Bazley's matrices for the lowest Dᵒ state of two particles of masses 3 and 1 around a charge 2

In the continuum, with a fixed nucleus, in units of 1/2 bohr and 4 hartree,
H = p₁²/6 + p₂²/2 − 1/r₁ − 1/r₂ + 1/(2r₁₂).
Bound E, the bottom of the spectrum with L = 2 and odd parity.

Final and intermediate bounds are rounded outwards (lower ones down, upper ones up), with their coefficients rounded in the safe direction. Gaps come from the printed bounds.

1. No repulsion. The lowest Dᵒ levels Eₖ are −31/72 (2p3d), −13/32 (2p4d), −79/200 (2p5d) and −7/18 (2p6d), with the continuum at −3/8, so E ≥ −0.43056. The radial functions, before normalizing, are
2p of particle 1: r·e^(−3r/2); 3d of particle 2: r²e^(−r/3); 4d of particle 2: (12r² − r³)e^(−r/4); 5d of particle 2: (525r² − 70r³ + 2r⁴)e^(−r/5).

2. The matrix B of r₁₂. With x < y the two radii, r₁₂'s Legendre series contains (x²/(3y) + y)P₀ and (x⁴/(7y³) − x²/(3y))P₂. Call the radial integrals Dₖ. For example, particle 1's 2p cloud, spherically averaged, lies at a mean distance r + 10/(9r) − (10/(9r) + 5/3 + r + r²/4)e^(−3r) from a point at radius r.
B₁₁ = D₀ − D₂/5 ≈ 10.6467, with D₀ ≈ 10.6234, D₂ ≈ −0.1164
B₁₂ = D₀ − D₂/5 ≈ −3.34762, with D₀ ≈ −3.35292, D₂ ≈ −0.02650
B₂₂ = D₀ − D₂/5 ≈ 21.0827, with D₀ ≈ 21.0694, D₂ ≈ −0.0665
B₁₃ = D₀ − D₂/5 ≈ −1.30706, with D₀ ≈ −1.310013, D₂ ≈ −0.014782
B₂₃ = D₀ − D₂/5 ≈ −6.15057, with D₀ ≈ −6.154406, D₂ ≈ −0.019158
B₃₃ = D₀ − D₂/5 ≈ 34.5530, with D₀ ≈ 34.5444, D₂ ≈ −0.0429

3. Projecting the repulsion. On any span of these states, 1/(2r₁₂) ≥ B⁻¹/2 by Cauchy–Schwarz, while states outside it keep at least the next bare level. With 2p3d alone, B₁₁ ≤ 10.647 gives E ≥ min(−31/72 + 1/(2·10.647), −13/32) = −0.40625.
For more states, let M = 2B + diag(1/(Eₖ − e)). By Sylvester's law of inertia, the projected operator has as many levels below e as there are Eₖ < e, less the number of M's negative pivots. Each M below comes from the rounded B, and its pivots have the same signs with the exact B.
With 2p4d added, at e = −0.395, above two bare levels, M ≈ [−6.8316, −6.69524; −6.69524, −46.7235] has pivots −6.83, −40.2. So E ≥ −0.395, where the unprojected 2p5d stops it.
With 2p5d added, at e = −0.38912, above three bare levels, M ≈ [−2.8405, −6.69524, −2.61412; −6.69524, −16.2117, −12.30114; −2.61412, −12.30114, −100.9620] has pivots −2.84, −0.43, −11.0. So E ≥ −0.38912.

4. A trial state. Couple the orbitals r·e^(−9r) (p) and r²e^(−r) (d), which have ⟨p²⟩ = 81 and 1, and ⟨1/r⟩ = 9/2 and 1/3.
The first has the potential 1/r − (1/r + 27/2 + 81r + 243r²)e^(−18r), which over the second's radial density (8r⁶/45)e^(−2r) gives F⁰ ≈ 1/3 − 0.00000033 − 0.00000135 − 0.00000283 − 0.00000340 ≈ 0.333325. Slater's other integral is F² = 0.006124815, and 1/r₁₂ gives F⁰ − F²/5 ≈ 0.332100.
Multiplying the exponents by t gives ⟨H⟩ ≤ 14t² − 4.667283t, whose minimum at t ≈ 0.1667 proves E ≤ −0.38899.

Result: −0.38912 ≤ E ≤ −0.38899. Relative to the trial energy's rise above step 1, 0.04157, the gaps are 41.5% (one state), 14.5% (two states) and 0.31% (three states). Removing the outer particle within this sector takes between 0.05596 and 0.05648 hartrees.

Second case. With a fixed nucleus, in units of 1/3 bohr and 9 hartree,
H = p₁²/6 + p₂²/2 − 1/r₁ − 1/r₂ + 1/(3r₁₂).

1. No repulsion. As in the last case.

2. The matrix B of r₁₂. With x < y the two radii, r₁₂'s Legendre series contains (x²/(3y) + y)P₀ and (x⁴/(7y³) − x²/(3y))P₂. Call the radial integrals Dₖ. For example, particle 1's 2p cloud, spherically averaged, lies at a mean distance r + 10/(9r) − (10/(9r) + 5/3 + r + r²/4)e^(−3r) from a point at radius r.
B₁₁ = D₀ − D₂/5 ≈ 10.64670, with D₀ ≈ 10.62342, D₂ ≈ −0.11639
B₁₂ = D₀ − D₂/5 ≈ −3.347624, with D₀ ≈ −3.352924, D₂ ≈ −0.026499
B₂₂ = D₀ − D₂/5 ≈ 21.08272, with D₀ ≈ 21.06942, D₂ ≈ −0.06650
B₁₃ = D₀ − D₂/5 ≈ −1.307056, with D₀ ≈ −1.3100129, D₂ ≈ −0.0147821
B₂₃ = D₀ − D₂/5 ≈ −6.150574, with D₀ ≈ −6.154406, D₂ ≈ −0.019158
B₃₃ = D₀ − D₂/5 ≈ 34.55302, with D₀ ≈ 34.54443, D₂ ≈ −0.04295

3. Projecting the repulsion. On any span of these states, 1/(3r₁₂) ≥ B⁻¹/3 by Cauchy–Schwarz, while states outside it keep at least the next bare level. With 2p3d alone, B₁₁ ≤ 10.647 gives E ≥ min(−31/72 + 1/(3·10.647), −13/32) = −0.40625.
For more states, let M = 3B + diag(1/(Eₖ − e)).
With 2p4d added, at e = −0.40020, above two bare levels, M ≈ [−1.00280, −10.042872; −10.042872, −102.04110] has pivots −1.00, −1.46. So E ≥ −0.40020.
With 2p5d added, at e = −0.40019, above two bare levels, M ≈ [−0.99195, −10.042872, −3.921168; −10.042872, −101.76834, −18.451722; −3.921168, −18.451722, 296.33729] has pivots −0.99, −0.091, 5297. So E ≥ −0.40019.
Likewise, at e = −0.38913, above three bare levels, M ≈ [7.80041, −10.042872, −3.921168; −10.042872, 4.83695, −18.451722; −3.921168, −18.451722, −66.69869] has pivots 7.80, −8.09, −0.43, so the second Dᵒ level is at least −0.38913.

4. A trial state. Couple the orbitals r·e^(−7r) (p) and r²e^(−r) (d), which have ⟨p²⟩ = 49 and 1, and ⟨1/r⟩ = 7/2 and 1/3.
The first has the potential 1/r − (1/r + 21/2 + 49r + 343r²/3)e^(−14r), which over the second's radial density (8r⁶/45)e^(−2r) gives F⁰ ≈ 1/3 − 0.0000013 − 0.0000050 − 0.000010 − 0.000012 ≈ 0.333305. Slater's other integral is F² ≈ 0.010030, and 1/r₁₂ gives F⁰ − F²/5 ≈ 0.331299.
Multiplying the exponents by t gives ⟨H⟩ ≤ 8.666667t² − 3.722900t, whose minimum at t ≈ 0.2148 proves E ≤ −0.39980.

Result: −0.40019 ≤ E ≤ −0.39980. Relative to the trial energy's rise above step 1, 0.03076, the gaps are 21.0% (one state), 1.3% (two states) and 1.3% (three states). Removing the outer particle within this sector takes between 0.2232 and 0.2268 hartrees.

Third case. With a fixed nucleus, in units of 1/4 bohr and 16 hartree,
H = p₁²/6 + p₂²/2 − 1/r₁ − 1/r₂ + 1/(4r₁₂).

1. No repulsion. As in the last case.

2. The matrix B of r₁₂. With x < y the two radii, r₁₂'s Legendre series contains (x²/(3y) + y)P₀ and (x⁴/(7y³) − x²/(3y))P₂. Call the radial integrals Dₖ. For example, particle 1's 2p cloud, spherically averaged, lies at a mean distance r + 10/(9r) − (10/(9r) + 5/3 + r + r²/4)e^(−3r) from a point at radius r.
B₁₁ = D₀ − D₂/5 ≈ 10.6467, with D₀ ≈ 10.6234, D₂ ≈ −0.1164
B₁₂ = D₀ − D₂/5 ≈ −3.34762, with D₀ ≈ −3.35292, D₂ ≈ −0.02650
B₂₂ = D₀ − D₂/5 ≈ 21.0827, with D₀ ≈ 21.0694, D₂ ≈ −0.0665
B₁₃ = D₀ − D₂/5 ≈ −1.30706, with D₀ ≈ −1.310013, D₂ ≈ −0.014782
B₂₃ = D₀ − D₂/5 ≈ −6.15057, with D₀ ≈ −6.154406, D₂ ≈ −0.019158
B₃₃ = D₀ − D₂/5 ≈ 34.5530, with D₀ ≈ 34.5444, D₂ ≈ −0.0429

3. Projecting the repulsion. On any span of these states, 1/(4r₁₂) ≥ B⁻¹/4 by Cauchy–Schwarz, while states outside it keep at least the next bare level. With 2p3d alone, B₁₁ ≤ 10.647 gives E ≥ min(−31/72 + 1/(4·10.647), −13/32) ≥ −0.40708.
For more states, let M = 4B + diag(1/(Eₖ − e)).
With 2p4d added, at e = −0.40701, above one bare level, M ≈ [0.1159, −13.39048; −13.39048, 1400.1203] has pivots 0.12, −147. So E ≥ −0.40701.
With 2p5d added, at e = −0.40694, above one bare level, M ≈ [0.2418, −13.39048, −5.22824; −13.39048, 1533.6062, −24.60228; −5.22824, −24.60228, 221.9641] has pivots 0.24, 792, −15.7. So E ≥ −0.40694.
Likewise, at e = −0.39300, above three bare levels, M ≈ [15.9596, −13.39048, −5.22824; −13.39048, 8.8591, −24.60228; −5.22824, −24.60228, −361.7880] has pivots 16.0, −2.38, −9.79, so the second Dᵒ level is at least −0.39300.

4. A trial state. Couple the orbitals r·e^(−6r) (p) and r²e^(−r) (d), which have ⟨p²⟩ = 36 and 1, and ⟨1/r⟩ = 3 and 1/3.
The first has the potential 1/r − (1/r + 9 + 36r + 72r²)e^(−12r), which over the second's radial density (8r⁶/45)e^(−2r) gives F⁰ ≈ 1/3 − 0.0000028 − 0.000011 − 0.000022 − 0.000025 ≈ 0.333273. Slater's other integral is F² ≈ 0.013514, and 1/r₁₂ gives F⁰ − F²/5 ≈ 0.330570.
Multiplying the exponents by t gives ⟨H⟩ ≤ 6.5t² − 3.250690t, whose minimum at t ≈ 0.2501 proves E ≤ −0.40642.

Result: −0.40694 ≤ E ≤ −0.40642. Relative to the trial energy's rise above step 1, 0.02414, the gaps are 2.7% (one state), 2.4% (two states) and 2.2% (three states). Removing the outer particle within this sector takes between 0.5027 and 0.5111 hartrees.